A one-dimensional cluster ABCD with contact forces

The real line holds one particle A of mass 1, one particle B of mass 1, one particle C of mass 5 and one particle D of mass 5. H = Σpᵢ²/2mᵢ + Σgᵢⱼδ(xᵢ − xⱼ) over six pairs (ħ = 1), where g(AB) = −2, g(AC) = 1, g(AD) = −2, g(BC) = −4, g(BD) = 1 and g(CD) = −1. Is ABCD stable, and where is the bottom E of its spectrum?

Decimal bounds, including those on the margin of stability, are rounded outwards (lower ones down, upper ones up). Percentages come from the printed bounds.

A pair of reduced mass μ has the cusp exp(−κ|x|), with κ = −μg: κ(AB) = 2 × 1/2 = 1, κ(AC) = −1 × 5/6 = −5/6, κ(AD) = 2 × 5/6 = 5/3, κ(BC) = 4 × 5/6 = 10/3, κ(BD) = −1 × 5/6 = −5/6 and κ(CD) = 1 × 5/2 = 5/2. So AB is bound at −½ × 1 × 2 = −1, AD is bound at −½ × 5/3 × 2 = −5/3, BC is bound at −½ × 10/3 × 4 = −20/3 and CD is bound at −½ × 5/2 × 1 = −5/4.

Hall–Post: the internal kinetic energy is the sum of the pairs' relative ones with weights (mᵢ + mⱼ)/12, and each weight divides that pair's energy. Dropping the AC and BD repulsion leaves E ≥ −1/(1/6) − (5/3)/(1/2) − (20/3)/(1/2) − (5/4)/(5/6) = −145/6 ≥ −24.1667.

Barta: E is at least the least Hψ/ψ of any positive ψ. The product ψ of the six cusps cancels every δ, and decays in each gap at the rate a = Σκ of the pairs spanning it. With vᵢ = −∂ᵢ ln ψ/mᵢ, the twelve orderings up to reflection have
ordering | a | v | Hψ/ψ = −Σ½mv² | probability, rounded to sum to 1
ABCD | 11/6, 10/3, 10/3 | −11/6, −3/2, 0, 2/3 | −47/12 | 0.1227
ABDC | 11/6, 10/3, 5 | −11/6, −3/2, −1/3, 1 | −67/12 | 0.0818
ACBD | 11/6, 17/2, 10/3 | −11/6, −4/3, 31/6, 2/3 | −247/12 | 0.0481
ACDB | 11/6, 17/2, 7/2 | −11/6, −4/3, 1, 7/2 | −59/4 | 0.0458
ADBC | 11/6, 11/6, 5 | −11/6, 0, −19/6, 1 | −331/36 | 0.1488
ADCB | 11/6, 11/6, 7/2 | −11/6, 0, −1/3, 7/2 | −97/12 | 0.2125
BACD | 7/2, 10/3, 10/3 | −7/2, 1/6, 0, 2/3 | −29/4 | 0.0643
BADC | 7/2, 10/3, 5 | −7/2, 1/6, −1/3, 1 | −107/12 | 0.0429
BCAD | 7/2, 11/6, 10/3 | −7/2, 1/3, −3/2, 2/3 | −311/36 | 0.1169
BDAC | 7/2, 17/2, 5 | −7/2, −1, 7/2, 1 | −69/4 | 0.0168
CABD | 5, 17/2, 10/3 | −1, −7/2, 31/6, 2/3 | −277/12 | 0.0176
CBAD | 5, 11/6, 10/3 | −1, 19/6, −3/2, 2/3 | −39/4 | 0.0818
The least value, in CABD, proves E ≥ −277/12 ≥ −23.0834. The probabilities go as 1/Πa, and averaging with their unrounded values gives E ≤ −9.0420.

The v need not be a gradient. Squaring ∂ᵢ + mᵢvᵢ proves E ≥ −max Σ½mv² whenever the separation speeds of two neighbours, before and after their exchange, add up to at least −2g: 4 for AB, −2 for AC, 4 for AD, 8 for BC, −2 for BD and 2 for CD. The optimum rounds to this, with v reversed and negated in mirror images.
ordering | v | Σ½mv²
ABCD | −2.68, −3.04, 0.43, 0.72 | 9.97025
ABDC | −2.72, −1.76, −0.41, 1.3 | 9.89325
ACBD | −1.44, −0.82, 3.71, 0.36 | 9.92385
ACDB | −1.26, −1.23, 1.01, 2.36 | 9.9111
ADBC | −2.58, 0.29, −3.06, 0.83 | 9.9425
ADCB | −2.18, −0.04, −0.28, 3.83 | 9.91065
BACD | −4.16, 0.2, 0.08, 0.7 | 9.9138
BADC | −3.61, −0.57, −0.27, 1.11 | 9.941
BCAD | −3.91, 0.54, −1.34, 0.52 | 9.94685
BDAC | −2.24, −0.89, 2.81, 0.78 | 9.9581
CABD | −0.2, −2.82, 3.42, 0.07 | 9.93665
CBAD | −1.42, 2.13, −0.11, 1.02 | 9.9165
In ADCB, for instance, AD has 2.14 + 1.86 = 4 with DACB, DC has −0.24 + 2.24 = 2 with ACDB and CB has 4.11 + 3.89 = 8 with ADBC. Hence E ≥ −9.97025.

For an upper bound, let the rate in a gap depend freely on the two groups that it separates: a = 2.1 for A–BCD, 3.7 for B–ACD, 5 for C–ABD, 3.2 for D–ABC, 4.3 for AB–CD, 7.4 for AC–BD and 2.1 for AD–BC.
ordering | probability, rounded to sum to 1 | v | Σ½mv² | contacts Σga
ABCD | 0.1085 | −2.1, −2.2, 0.22, 0.64 | 5.770 | −4.2 − 17.2 − 3.2 = −24.6
ABDC | 0.0695 | −2.1, −2.2, −0.14, 1 | 7.174 | −4.2 + 4.3 − 5 = −4.9
ACBD | 0.0631 | −2.1, −1.06, 4.2, 0.64 | 14.86 | 2.1 − 29.6 + 3.2 = −24.3
ACDB | 0.0546 | −2.1, −1.06, 0.74, 3.7 | 13.23 | 2.1 − 7.4 + 3.7 = −1.6
ADBC | 0.1422 | −2.1, 0, −2.9, 1 | 8.910 | −4.2 + 2.1 − 20 = −22.1
ADCB | 0.1922 | −2.1, 0, −0.32, 3.7 | 9.306 | −4.2 − 2.1 − 14.8 = −21.1
BACD | 0.0616 | −3.7, −0.6, 0.22, 0.64 | 8.170 | −7.4 + 4.3 − 3.2 = −6.3
BADC | 0.0394 | −3.7, −0.6, −0.14, 1 | 9.574 | −7.4 − 8.6 − 5 = −21
BCAD | 0.1261 | −3.7, 0.32, −1.1, 0.64 | 8.730 | −14.8 + 2.1 − 6.4 = −19.1
BDAC | 0.0229 | −3.7, −0.74, 2.4, 1 | 13.59 | 3.7 − 14.8 + 5 = −6.1
CABD | 0.0265 | −1, −2.4, 4.2, 0.64 | 15.22 | 5 − 14.8 + 3.2 = −6.6
CBAD | 0.0934 | −1, 2.9, −1.1, 0.64 | 8.334 | −20 − 4.2 − 6.4 = −30.6
The unrounded entries give E ≤ −9.3119, and sums of 3, 8 and 24 such functions give −9.3358, −9.4068 and −9.4446 (1.3 s).

Against E ≤ −9.4446, relative gaps are 156% for Hall–Post, 144% for Barta and 5.1% for the unrounded v, whose bound is −9.9307 (30 ms). Dropping the AC repulsion lowers that to −11.044. Dropping the BD repulsion lowers that to −11.150. Uncertified, the optimum's multipliers (and the trial state) give probability 0.173 (0.186) to ADCB, 0.160 (0.129) to ADBC and 0.147 (0.119) to BCAD, the trial state's three likeliest orderings, while ⟨δ⟩ is 1.40 (1.22) for AB, 0.71 (1.02) for AC, 1.83 (1.76) for AD, 3.29 (3.27) for BC, 0.70 (1.14) for BD and 1.66 (1.99) for CD.

The same bound on the fragments gives thresholds of −25/3 for AD + BC, at least −7.4907 for D + ABC, at least −7.0157 for A + BCD, at least −2.6302 for C + ABD, at least −2.3345 for B + ACD, −9/4 for AB + CD and 0 for AC + BD. So ABCD is stable, by at least 1.1112 and at most 1.5974, against AD + BC.